Local energies of the XY Kondo necklace

Each cell n ∈ ℤ has two spins ½, with Pauli matrices (Xₙ, Yₙ, Zₙ) and (X′ₙ, Y′ₙ, Z′ₙ), and

H = Σₙ [XₙXₙ₊₁ + YₙYₙ₊₁ + XₙX′ₙ + YₙY′ₙ + ZₙZ′ₙ].

Bound the ground-state energy per cell, e, by Barta's inequality with Jastrow functions.

Bounds are rounded outwards (lower ones down, upper ones and ⟨H⟩ up), but a fraction's decimal after ≈ is rounded to the nearest. Gaps come from the printed bounds.

Turning sites 1, 2′, 3, 4′, … by π about z leaves no positive off-diagonal element. The ground state is then nonnegative, so for any ψ > 0, e is an average of the local energy Hψ/ψ per cell over configurations, and at least its minimum. A pattern lists the sites in the order 1, 1′, 2, … and repeats.

For ψ = 1 the local energy is 1 on ↑↑, −3 on ↑↓, −1 on ↑↑↑↓, −5 on ↑↓↓↑ and −13/3 on ↑↓↑↓↓↑, and a search of all patterns finds nothing lower than −5.

For ψ = Πₙ u^((1/2) ZₙZ′ₙ) v^((1/2) Z′ₙZₙ₊₁), lowering Zₙ and raising Zₙ₊₁ multiplies ψ by u^(−Z′ₙ + Z′ₙ₊₁) v^(−Z′ₙ₋₁ + Z′ₙ); lowering Zₙ and raising Z′ₙ, by v^(−Z′ₙ₋₁ + Zₙ₊₁) (with the values before the move).

pattern | local energy | at u = 3/4, v = 10/9
↑↑ | 1 | 1.0000
↑↓ | −1 − 2v² | −3.4691
↑↑↑↓ | −1 | −1.0000
↑↑↓↑ | −3 | −3.0000
↑↑↓↓ | 1 − 2u⁻²v² | −3.3896
↑↓↓↑ | −1 − 2(v⁻² + u²v⁻²) | −3.5313
↑↓↑↓↓↑ | −7/3 − (2/3)(v⁻² + u²v⁻² + u²) | −3.5521
↑↓↑↓↓↑↓↑ | −3 − u² | −3.5625

Each piece of the local energy depends on at most five consecutive spins, so a configuration is a path through overlapping words, and the lowest is a cycle. The table shows a few, including the lowest from a search of them all, the pattern ↑↓↑↓↓↑↓↑, so e ≥ −3.5625.

For ψ = Πₙ u^((1/2) ZₙZ′ₙ) v^((1/2) ZₙZₙ₊₁) w^((1/2) Z′ₙZₙ₊₁) t^((1/2) Z′ₙZ′ₙ₊₁), lowering Zₙ and raising Zₙ₊₁ multiplies ψ by u^(−Z′ₙ + Z′ₙ₊₁) v^(−Zₙ₋₁ + Zₙ₊₂) w^(−Z′ₙ₋₁ + Z′ₙ); lowering Zₙ and raising Z′ₙ, by v^(−Zₙ₋₁ − Zₙ₊₁) w^(−Z′ₙ₋₁ + Zₙ₊₁) t^(Z′ₙ₋₁ + Z′ₙ₊₁).

pattern | local energy | at u = 4/7, v = 13/14, w = 10/11, t = 9/10
↑↑ | 1 | 1.0000
↑↓ | −1 − 2v⁻²w²t⁻² | −3.3666
↑↑↑↓ | −v⁻²t² | −0.9394
↑↑↓↑ | −v²t⁻² − 2v² | −2.7890
↑↑↓↓ | 1 − 2u⁻²v²w² | −3.3647
↑↓↓↑ | −1 − 2(v²w⁻²t² + u²v²w⁻²) | −3.3715
↑↓↑↓↓↑ | −7/3 − (2/3)(v²w⁻²t² + u²w⁻² + u²) | −3.3778
↑↓↑↓↓↑↓↑ | −3 − u²v⁻² | −3.3787

With words of seven spins, the search finds no cycle below the pattern ↑↓↑↓↓↑↓↑, so e ≥ −571/169 ≈ −3.3787.

A matrix-product state of bond dimension 32 gives e ≤ −3.248. Each row below optimizes one factor for every product of z components of its type and of even degree. Distances count places in the order above. The factors printed above were simplified, so a row of the same type can do better. A gap is the distance to −3.248 as a fraction of |e| ≈ 3.248.

products | factors | e ≥ | gap | some lowest patterns | ⟨H⟩ in ψ | time
pairs, distance ≤ 1 | 2 | −3.535 | 8.8% | ↑↑↓↓, ↑↓↓↑, ↑↓↑↓↓↑↓↑ | −2.495 | 0.02 s
pairs, distance ≤ 2 | 4 | −3.374 | 3.9% | ↑↑↓↓, ↑↑↓↓↓↑, ↑↓↑↓↓↑ | −2.793 | 0.01 s
pairs, distance ≤ 3 | 6 | −3.339 | 2.8% | ↑↑↓↓, ↑↓↓↑, ↑↑↑↑↓↓↓↓ | −2.856 | 0.02 s
pairs, distance ≤ 4 | 8 | −3.339 | 2.8% | ↓↑, ↑↑↓↓, ↑↓↓↑ | −2.874 | 0.04 s
pairs, distance ≤ 5 | 10 | −3.339 | 2.8% | ↑↓, ↓↑, ↑↑↓↓ | −2.849 | 0.1 s
pairs, distance ≤ 6 | 12 | −3.322 | 2.3% | ↑↓, ↓↑, ↑↑↓↓ | not computed | 0.7 s
degree ≤ 4, distance ≤ 3 | 8 | −3.301 | 1.6% | ↑↓↓↑, ↑↑↑↓↓↓, ↑↑↓↑↓↓ | −2.956 | 0.06 s
degree ≤ 4, distance ≤ 4 | 16 | −3.282 | 1.0% | ↑↓, ↑↑↓↓, ↑↓↓↑ | −3.018 | 0.2 s

So local energies and that state give −3.282 ≤ e ≤ −3.248. The lower bound comes from the optimized factors of the row “degree ≤ 4, distance ≤ 4”, by a separate certificate that is not printed. For comparison, locally translation-invariant density matrices on eight spins give e ≥ −3.264 (0.8 s), a gap of 0.016, which is 2.1 times narrower than the 0.034 of local energies. Altogether, with those density matrices, −3.264 ≤ e ≤ −3.248.